Temple and Schur bounds for Fe₃ as a sulfide-bridged triangle

All 3 sites are Fe³⁺ (s = 5/2). H = Σ J Sᵢ·Sⱼ over 3 bonds (model values, cm⁻¹):
J = 450 on 2–3
J = 330 on 1–3
J = 300 on 1–2
Bound E(S), the lowest energy of total spin S, and find the ground state's spin.

Bounds are rounded outwards (lower ones down, upper ones up), and the squared elements w and the terms of Schur's sum are rounded up. Errors and differences come from the printed numbers.

With S(…) summing spins, H is H₀ = 450 S₂·S₃ + 300 S₁·S(2,3) plus V = 30 S₁·S₃. If S(2,3) has spin a, H₀ has Kambe's levels ε = 75 a(a+1) + 150 S(S+1) − 5250. Also 30 S₁·S₃ ≥ −30×(5/2)×(5/2 + 1) = −262.5.

By Weyl, a sector's nth level is at least its nth ε − 262.5; ρ is this bound for n = 2. Its first Kambe state has ⟨H⟩ = η ≥ E, where each bond of V adds J × projection factors × the dot product of the groups it joins. V's squared elements w to other states follow from 6j symbols, and only nonzero ones are listed. Temple gives E ≥ η − Σw/(ρ − η) if η < ρ. The Schur complement gives E ≥ L if L < ρ and Σ w/(ε − 262.5 − L) ≤ η − L.

S = 3/2, 4 multiplets: a = 1 at ε = −4537.5, 2 at −4237.5, 3 at −3787.5, 4 at −3187.5.
  η = −4537.5 + 30×(1/2)×(−7/2) = −4590, and ρ = −4500.
  To a = 2 at −4237.5: w = 30²×42/5 = 7560
  Temple: E ≥ −4590 − 7560/90 ≥ −4674.0.
  Schur: L = −4643 works, as 7560/143 ≤ 52.87 ≤ 53.

S = 1/2, 2 multiplets: a = 2 at ε = −4687.5, 3 at −4237.5.
  η = −4687.5 + 30×(1/2)×(−7) = −4792.5, and ρ = −4500.
  To a = 3 at −4237.5: w = 30²×27/16 < 1519
  Temple: E ≥ −4792.5 − 1519/292.5 ≥ −4797.7.
  Schur: L = −4797.7 works, as 1519/297.7 ≤ 5.11 ≤ 5.2.

Diagonalization certifies −4616.225 ≤ E(3/2) ≤ −4616.224. Errors from that upper end, relative to η − E ≈ −4590 + 4616.224 = 26.224, with Schur and Ritz keeping the lowest Kambe states exactly:
  Weyl: ≥ −4800 (701%)
  Temple: ≥ −4674.0 (220%)
  1 state: ≥ −4643 (102%), ≤ −4590 (100%)
  2 states: ≥ −4616.39 (0.63%), ≤ −4615.57 (2.5%)
  3 states: ≥ −4616.225 (<0.01%), ≤ −4616.222 (<0.01%)

For other spins Weyl gives E(5/2) ≥ −4200 from a = 0, E(7/2) ≥ −3000 from a = 1, E(9/2) ≥ −1350 from a = 2, and no less for the rest. So S = 1/2 is lowest, by between −4616.225 + 4792.5 = 176.275 and −4616.224 + 4797.7 = 181.476 cm⁻¹.